Freezing one spin at a time: a lower bound for a C₁₁H₁₁ cation with one hexagon in the Hubbard model

The neutral parent is C₁₁H₁₁, with the SMILES [CH2]c1ccc(C=CC=C)cc1. Its 11 carbons, numbered in that order, have one π orbital each, and the 11 bonds are 1–2–…–9, 10–11, 2–11 and 5–10. The Hamiltonian is H = −t Σ hᵢⱼ + U Σ nᵢ↑nᵢ↓, where hᵢⱼ = Σσ (c†ᵢσ cⱼσ + h.c.) hops along a bond. Here t = 1 and U = 4, so energies are in units of t.

We bound E₀, the lowest energy of this finite lattice model with 10 π electrons, from below using only 11×11 matrices.

Bounds are rounded outwards (lower ones down, upper ones up), unless marked “about”. Gaps and percentages come from the printed numbers.

The Hückel levels are ±2.206, ±1.732, ±1.338, ±1, ±0.587 and 0, so 10 free electrons close a shell below a gap of 0.587. Minimizing the one-body part and the interaction separately gives about −13.73. From above, the best determinant found, which breaks spin symmetry with |n↑ − n↓| up to 0.88, gives −5.970 and a Lanczos vector of spin 0 over 213,444 determinants gives E₀ ≤ −7.557, a correlation energy of 1.587.

Every multiplet has a state with five electrons of each spin. Write H = H↑ + H↓, where H↑ has the up spins' one-body terms and half of the interaction. The down electrons don't move in H↑ (a Falicov–Kimball model), so its minimum is found by freezing them on five atoms, raising those by 2, and filling the lowest five levels. H↓ has the same minimum. There are 462 patterns, in 280 symmetry classes, and all were bounded in interval arithmetic in 0.02 s. These are the lowest eight and the highest two. A bond is cut if just one of its ends holds a frozen electron.

frozen on | equivalent patterns | bonds cut | moving electrons there | energy ≥
{1, 3, 7, 9, 11} | 1 | 8 | 0.72 | −4.3381
{1, 3, 5, 7, 9} | 2 | 9 | 0.77 | −4.2659
{1, 3, 5, 9, 11} | 1 | 9 | 0.76 | −4.2645
{1, 3, 6, 8, 11} | 1 | 9 | 0.77 | −4.1924
{1, 3, 5, 7, 11} | 1 | 10 | 0.83 | −4.1631
{1, 3, 7, 8, 11} | 1 | 7 | 0.76 | −4.1572
{1, 3, 5, 6, 11} | 1 | 8 | 0.79 | −4.1513
{1, 4, 6, 8, 10} | 1 | 9 | 0.75 | −4.1470
{3, 4, 5, 10, 11} | 1 | 3 | 0.87 | −3.2531
{3, 4, 5, 6, 7} | 2 | 3 | 1.11 | −3.1854

With {1, 3, 7, 9, 11} frozen, the filled levels are −1.914, −1.061, −0.788, −0.414 and −0.160, and the next is 1.363. Before rounding, the filled levels add up to the table's first energy, so E₀ ≥ 2×(−4.3381) = −8.6762. That closes 82% of the distance from −13.73 to the upper bound and leaves 71% of the correlation energy.

Nothing yet makes the frozen and the moving electrons share one density, as the two spins do at Sᶻ = 0 in any multiplet. Adding Σ wᵢ(nᵢ↑ − nᵢ↓) to H↑ and subtracting it from H↓ leaves H unchanged, and keeps the halves mirror images. A moving electron now pays wᵢ and a frozen one −wᵢ. The table gives mean densities per spin and atom for the pattern above, each rounded on its own, and tuned values of w, with w₁ = 0.

equivalent atoms | frozen | moving | trial state | w
1 | 1 | 0.09 | 0.44 | 0
2 | 0 | 0.75 | 0.45 | 0.2
3, 11 | 1 | 0.17 | 0.45 | 0.12
4, 10 | 0 | 0.74 | 0.46 | 0.13
5 | 0 | 0.47 | 0.42 | 0.17
6 | 0 | 0.77 | 0.45 | 0.09
7 | 1 | 0.17 | 0.45 | 0.11
8 | 0 | 0.80 | 0.48 | 0.14
9 | 1 | 0.12 | 0.48 | 0.04

lowest patterns now | bonds cut | filled levels' sum ≥ | Σw over the pattern | energy ≥
{2, 3, 5, 7, 10} | 8 | −3.3327 | 0.73 | −4.0627
{1, 3, 5, 8, 11} | 10 | −3.5098 | 0.55 | −4.0598
{1, 3, 7, 9, 11} | 8 | −3.6698 | 0.39 | −4.0598
{1, 3, 5, 7, 11} | 10 | −3.5395 | 0.52 | −4.0595
{1, 2, 4, 8, 10} | 8 | −3.4580 | 0.6 | −4.0580
{1, 3, 5, 9, 11} | 9 | −3.6080 | 0.45 | −4.0580

So E₀ ≥ 2×(−4.0627) = −8.1254, and the gap shrinks by 49%, to 36% of the correlation energy. For other U and electron numbers N the same steps give:

U | N | a lowest pattern at w = 0 | bonds cut | E₀ ≥ | with tuned w | E₀ ≤ (determinant)
−4 | 10 | {2, 4, 6, 8, 10} | 11 | −27.332 | −27.046 | −25.120
0.5 | 10 | {1, 3, 7, 9, 11} | 8 | −12.761 | −12.649 | −12.571
2 | 10 | {1, 3, 7, 9, 11} | 8 | −10.545 | −10.163 | −9.160
8 | 10 | {1, 3, 7, 9, 11} | 8 | −6.734 | −6.151 | −3.742
16 | 10 | {1, 3, 7, 9, 11} | 8 | −5.262 | −4.824 | −2.673
4 | 8 | {1, 6, 7, 9} | 4 | −10.171 | −9.374 | −7.256
4 | 12 | {2, 4, 5, 6, 8, 10} | 8 | −4.677 | −4.126 | −1.970